Building a superpotential for a potential that changes its power in two dimensions, one function at a time

In the continuum in two dimensions, H = −∇² + V(r) (ħ = 1, mass ½), with V(r) = 4(1 + r²)^(1/4). Bound the lowest level E with m = 0 and with |m| = 2 by factorizing H. Errors are relative to the kinetic energy.

Bounds are rounded outwards (lower ones down, upper ones up). Errors come from the printed numbers, unless stated otherwise.

For m = 0 and any φ(r), let A = d/dr − 1/(2r) + φ. On reduced radial functions H = A†A + L, where L = V + φ′ + φ/r − φ², so E ≥ inf L (Barta), as A†A ≥ 0. If the solution of Au = 0 has a finite norm and energy, it gives the upper bound ⟨L⟩. Maximizing inf L is a convex problem. Of 27 candidate terms, each step adds the one that does best and can be rounded and proved in interval arithmetic, with near ties going to the shorter formula. A few of the others, picked by rank, are compared with it, using unrounded and uncertified optima. The tables give each step's bounds, L at a few radii, and the time to round and prove the lower bound. Errors are measured from the middle of the node count's interval.

1. Alone, r e^(−0.2r) leaves an error of 4.4%. Using r/√(4 + r²) instead would make it 1.4 times as large, and using r e^(−0.04r²) instead would make it 4.3 times as large. With φ = 0.87r e^(−0.2r), L = 4(1 + r²)^(1/4) + 1.74e^(−0.2r) − 0.174r e^(−0.2r) − 0.7569r²e^(−0.4r) ≥ 5.529, tightest at r ≈ 1.2.
2. Adding r/√(0.25 + r²) removes 75% of the error. That gain would be 97% as large with r e^(−2r), under 1% with e^(−2r) and under 1% with a constant. With φ = 0.91r e^(−0.2r) − 0.0477r/√(0.25 + r²), L = 4(1 + r²)^(1/4) + 1.82e^(−0.2r) − 0.182r e^(−0.2r) − 0.0954/√(0.25 + r²) − 0.8281r²e^(−0.4r) + 0.086814r²e^(−0.2r)/√(0.25 + r²) − 0.00227529r²/(0.25 + r²) + 0.0477r²/(0.25 + r²)^(3/2) ≥ 5.5498, tightest at r ≈ 0.48 and 1.7.
3. Adding r e^(−5r) removes 20% of the error. That gain would be 96% as large with r/√(0.04 + r²), under 1% with 1/√r and under 1% with a constant. With φ = 0.905r e^(−0.2r) − 0.0443r/√(0.25 + r²) − 0.04r e^(−5r), φ′ = 0.181(5 − r)e^(−0.2r) − 0.0886/(1 + 4r²)^(3/2) + 0.04(5r − 1)e^(−5r) and L ≥ 5.5512, tightest at r ≈ 0.36 and 1.5.
4. Adding r e^(−2r) removes 34% of the error. That gain would be 60% as large with r e^(−0.25r²). With φ = r e^(−0.2r) − 0.173r/√(0.25 + r²) − 0.172r e^(−5r) + 0.295r e^(−2r), φ′ = (1 − 0.2r)e^(−0.2r) − 0.346/(1 + 4r²)^(3/2) + 0.172(5r − 1)e^(−5r) + 0.295(1 − 2r)e^(−2r) and L ≥ 5.5531, tightest at r ≈ 0.24, 0.79 and 2.0.

A validated node count gives 5.55686 < E < 5.55687, with a kinetic energy near 0.636.
step | lower | error | upper | error | L(0.09) | L(0.49) | L(1) | L(1.7) | L(3) | time
1 | 5.529 | 4.4% | u ∉ L² | – | 5.696 | 5.572 | 5.532 | 5.537 | 5.730 | 10 ms
2 | 5.5498 | 1.1% | u ∉ L² | – | 5.5895 | 5.5499 | 5.5534 | 5.5499 | 5.6902 | 30 ms
3 | 5.5512 | 0.89% | u ∉ L² | – | 5.5537 | 5.5513 | 5.5523 | 5.5521 | 5.7016 | 70 ms
4 | 5.5531 | 0.59% | u ∉ L² | – | 5.5579 | 5.5550 | 5.5545 | 5.5550 | 5.6357 | 80 ms

Refitting without one term multiplies the final unrounded error by 15 (r e^(−0.2r)), 2.0 (r/√(0.25 + r²)), 1.9 (r e^(−5r)) and 1.6 (r e^(−2r)). At step 2 the dual optimum (uncertified), the lowest-energy distribution that these terms can't rule out, puts probabilities 0.47 and 0.53 at r ≈ 0.521 and 1.62. Its ⟨r⟩ ≈ 1.10 and ⟨V⟩ ≈ 4.92 compare with the true 1.11 and 4.92.

For |m| = 2, L = V + φ′ + 5φ/r − φ².

1. Alone, r e^(−0.2r) leaves an error of 5.4%. Using r/(25 + r²) instead would make it 1.7 times as large, and using r/√(4 + r²) instead would make it 1.7 times as large. With φ = 0.75r e^(−0.2r), L = 4(1 + r²)^(1/4) + 4.5e^(−0.2r) − 0.15r e^(−0.2r) − 0.5625r²e^(−0.4r) ≥ 7.77, tightest at r ≈ 2.4.
2. Adding r/√(100 + r²) removes 83% of the error. That gain would be 98% as large with r e^(−0.1r). With φ = 0.53r e^(−0.2r) + 1.51r/√(100 + r²), L = 4(1 + r²)^(1/4) + 3.18e^(−0.2r) − 0.106r e^(−0.2r) + 9.06/√(100 + r²) − 0.2809r²e^(−0.4r) − 1.6006r²e^(−0.2r)/√(100 + r²) − 2.2801r²/(100 + r²) − 1.51r²/(100 + r²)^(3/2) ≥ 7.831, tightest at r ≈ 0.94 and 2.8. Here u = r^(5/2) exp(−1.51√(100 + r²) + 13.25e^(−0.2r) + 2.65r e^(−0.2r)).
3. Adding r/(4 + r²) removes 92% of the error. That gain would be 98% as large with r e^(−0.04r²). With φ = 0.29r e^(−0.2r) + 2.55r/√(100 + r²) + 0.481r/(4 + r²), φ′ = 0.058(5 − r)e^(−0.2r) + 255/(100 + r²)^(3/2) − 0.481(2 + r)(r − 2)/(4 + r²)² and L ≥ 7.8428, tightest at r ≈ 1.8 and 3.3.

A validated node count gives 7.84389176 < E < 7.84389177, with a kinetic energy near 1.36.
step | lower | error | upper | error | L(0.8) | L(1.7) | L(2.4) | L(3.3) | L(5) | time
1 | 7.77 | 5.4% | u ∉ L² | – | 7.998 | 7.815 | 7.771 | 7.861 | 8.509 | 10 ms
2 | 7.831 | 0.95% | 7.84449 | 0.044% | 7.834 | 7.842 | 7.835 | 7.840 | 8.068 | 30 ms
3 | 7.8428 | 0.080% | 7.8438995 | 0.00057% | 7.8524 | 7.8429 | 7.8433 | 7.8429 | 7.8734 | 50 ms

At step 3 the dual optimum (uncertified), the lowest-energy distribution that these terms can't rule out, puts probabilities 0.58 and 0.42 at r ≈ 1.80 and 3.39. Its ⟨r⟩ ≈ 2.47 and ⟨V⟩ ≈ 6.49 compare with the true 2.46 and 6.49.